Local-energy lower bounds in the M = 0⁺ sector of charges −2, −1, +4 with masses 1, 3, 12 in a plane

Particles 1, 2 and 3 have charges −2, −1, +4 and masses 1, 3, 12, and move in a continuous plane, with 1/r potentials. With ħ = 1,
H = p₁²/2 + p₂²/6 + p₃²/24 − 8/r₁ − 4/r₂ + 2/r₁₂,
where r₁ and r₂ are measured from particle 3 and p₃ = −p₁ − p₂.
The M = 0⁺ sector has angular momentum 0 and even parity under reflection. Its continuum starts at E∞ = −118.15384615…, the 1s energy of the pair (1, 3), whose reduced mass is about 0.9231. Bound the bottom E₁ of its spectrum from below without knowing any higher level, with gaps relative to the binding energy B = E∞ − E₁.

Bounds and the final range are rounded outwards (lower ends down, upper ends up). Gaps come from the printed numbers.

Barta's inequality. Take φ = exp(−S), which needn't be normalizable. Writing ψ = φf gives ⟨H⟩ = ∫ |φ|² Σᵢ|∇ᵢf|²/(2mᵢ) + ⟨Hφ/φ⟩, so E₁ is at least the infimum of the local energy Hφ/φ = V + Σᵢ(ΔᵢS − |∇ᵢS|²)/(2mᵢ). The poles of the potential V cancel if S's slope in each distance is exactly that pair's reduced mass times its attraction, divided by ½ (in a plane), here (12/13) × 8/0.5, 2.4 × 4/0.5 and −0.75 × 2/0.5. That gives S₀ = (192/13)r₁ + 19.2r₂ − 3r₁₂ and, with θᵢ the angle at particle i,
Hφ/φ = −13062/65 + (576/13) cos θ₁ + 19.2 cos θ₂ − (1536/65) cos θ₃.
This is least on a straight line, since a stationary triangle would need all three cosines' coefficients to share a strict sign. With particle 1, 2 or 3 in the middle it is −3246/13, −12966/65 or −7398/65, so E₁ ≥ −3246/13. Dropping the repulsion and p₃² gives −224, which is better. From above, 126 Hylleraas terms give E₁ ≤ −158.88, which sets the scale B ≈ 40.73.

Cubic corrections. Take S = S₀ + P/(ℓ² + r₁² + r₂²) with ℓ = 0.2, where the cubic P leaves those slopes unchanged wherever two particles meet. Hφ/φ is concave in P, so the best P solves a convex problem. Its terms were dropped one at a time, always the one least missed on a sample of triangles. The table admits them in the reverse order, and gives the best bound so far:
term added | E₁ ≥ | gap/B
r₂(r₁² − r₁₂²) | −3246/13 | 2.2
r₁₂² | −224.3 | 1.6
r₁³ | −209 | 1.2
r₂³ | −206.4 | 1.2
r₁₂³ | −197.9 | 0.96
r₁(r₂² − r₁₂²) | −196.1 | 0.91
[r₁r₂(r₁ + r₂ − r₁₂) + r₁₂(r₁² + r₂²)/2] | −192.5 | 0.83
r₁₂(r₁² − r₂²) | −192.1 | 0.82
r₁² | −190 | 0.76
r₂² | −190 | 0.76
With all the terms, ℓ = 0.01 gives −208.1, ℓ = 0.03 gives −200.9 and ℓ = 0.07 gives −194.

Certificates. Clearing denominators turns Hφ/φ − E into a polynomial of degree 11, and its Bernstein coefficients are checked to be nonnegative on boxes of size and shape that cover all triangles, however large. With P's coefficients rounded, which can cost a little,
P = 0.39r₁₂² − 2.6r₂(r₁² − r₁₂²) proves E₁ ≥ −225;
P = 0.77r₁₂² − 2.5r₁³ − 2r₂³ − 1.1r₂(r₁² − r₁₂²) proves E₁ ≥ −207.4;
P = 0.363r₁² + 0.761r₁₂² − 6.23r₁³ − 10.3r₂³ − 2.98r₁₂³ − 4.61r₁(r₂² − r₁₂²) − 2.18r₂(r₁² − r₁₂²) − 3.93r₁₂(r₁² − r₂²) + 3.49[r₁r₂(r₁ + r₂ − r₁₂) + r₁₂(r₁² + r₂²)/2] proves E₁ ≥ −190.2. On a few triangles, the local energy of S₀ compares as follows with that for the last P, whose three parts use the unrounded slopes:
r₁, r₂, r₁₂ | Hφ/φ for S₀ | S's three slopes | V | terms linear in S | quadratic term | Hφ/φ
0.07, 0.14, 0.14 | −179 | 13.9, 13.2, 1.34 | −128.6 | 111.5 | −155.9 | −173.0
0.07, 0.14, 0.21 | −114 | 14.1, 14.2, 0.960 | −133.3 | 101.2 | −152.4 | −184.5
0.07, 0.35, 0.28 | −250 | 14.7, 8.61, 2.57 | −118.6 | 119.3 | −117.1 | −116.4
0.14, 0.07, 0.07 | −199 | 11.0, 17.7, −1.06 | −85.7 | 63.3 | −142.9 | −165.3
0.14, 0.7, 0.7 | −180 | 15.4, 9.74, 0.859 | −60 | 57 | −154 | −157
0.21, 0.28, 0.35 | −159 | 11.4, 12.0, 1.22 | −46.67 | 14.31 | −113.97 | −146.33
0.35, 0.14, 0.28 | −181 | 6.92, 19.2, −0.406 | −44.3 | 27.8 | −108.3 | −124.8
0.42, 0.56, 0.7 | −159 | 11.6, 12.5, 0.166 | −23.333 | 4.569 | −107.894 | −126.658

What holds the cubic bound down at ℓ = 0.2. The dual optimum (uncertified) is a distribution over the triangles where Hφ/φ is least. Each row merges nearby triangles and shows the heaviest:
weight | r₁, r₂, r₁₂
40% | 0.078, 0.106, 0.162
25% | 0.0318, 0.0318, ≈ 0 (flat)
19% | 0.0831, 0.0075, 0.0756 (flat)
6% | infinitely large, as 1.00 : 1.00 : ≈ 0 (flat)
5% | infinitely large, as ≈ 0 : 1.00 : 1.00 (flat)
5% | ≈ 0, 0.0694, 0.0694 (flat)
< 1% | all others

Higher degrees. Take S = S₀ + P/(ℓ² + r₁² + r₂²)ⁿ, with P of degree 2n + 1 and ℓ from a coarse scan:
n | coefficients | ℓ | E₁ ≥ | gap/B | seconds
1 | 10 | 0.2 | −190 | 0.76 | 0.8
2 | 40 | 0.1 | −164.98 | 0.15 | 3
3 | 98 | 0.07 | −160.22 | 0.033 | 30
So −160.22 ≤ E₁ ≤ −158.88. The binding energy lies between 40.72 and 42.07.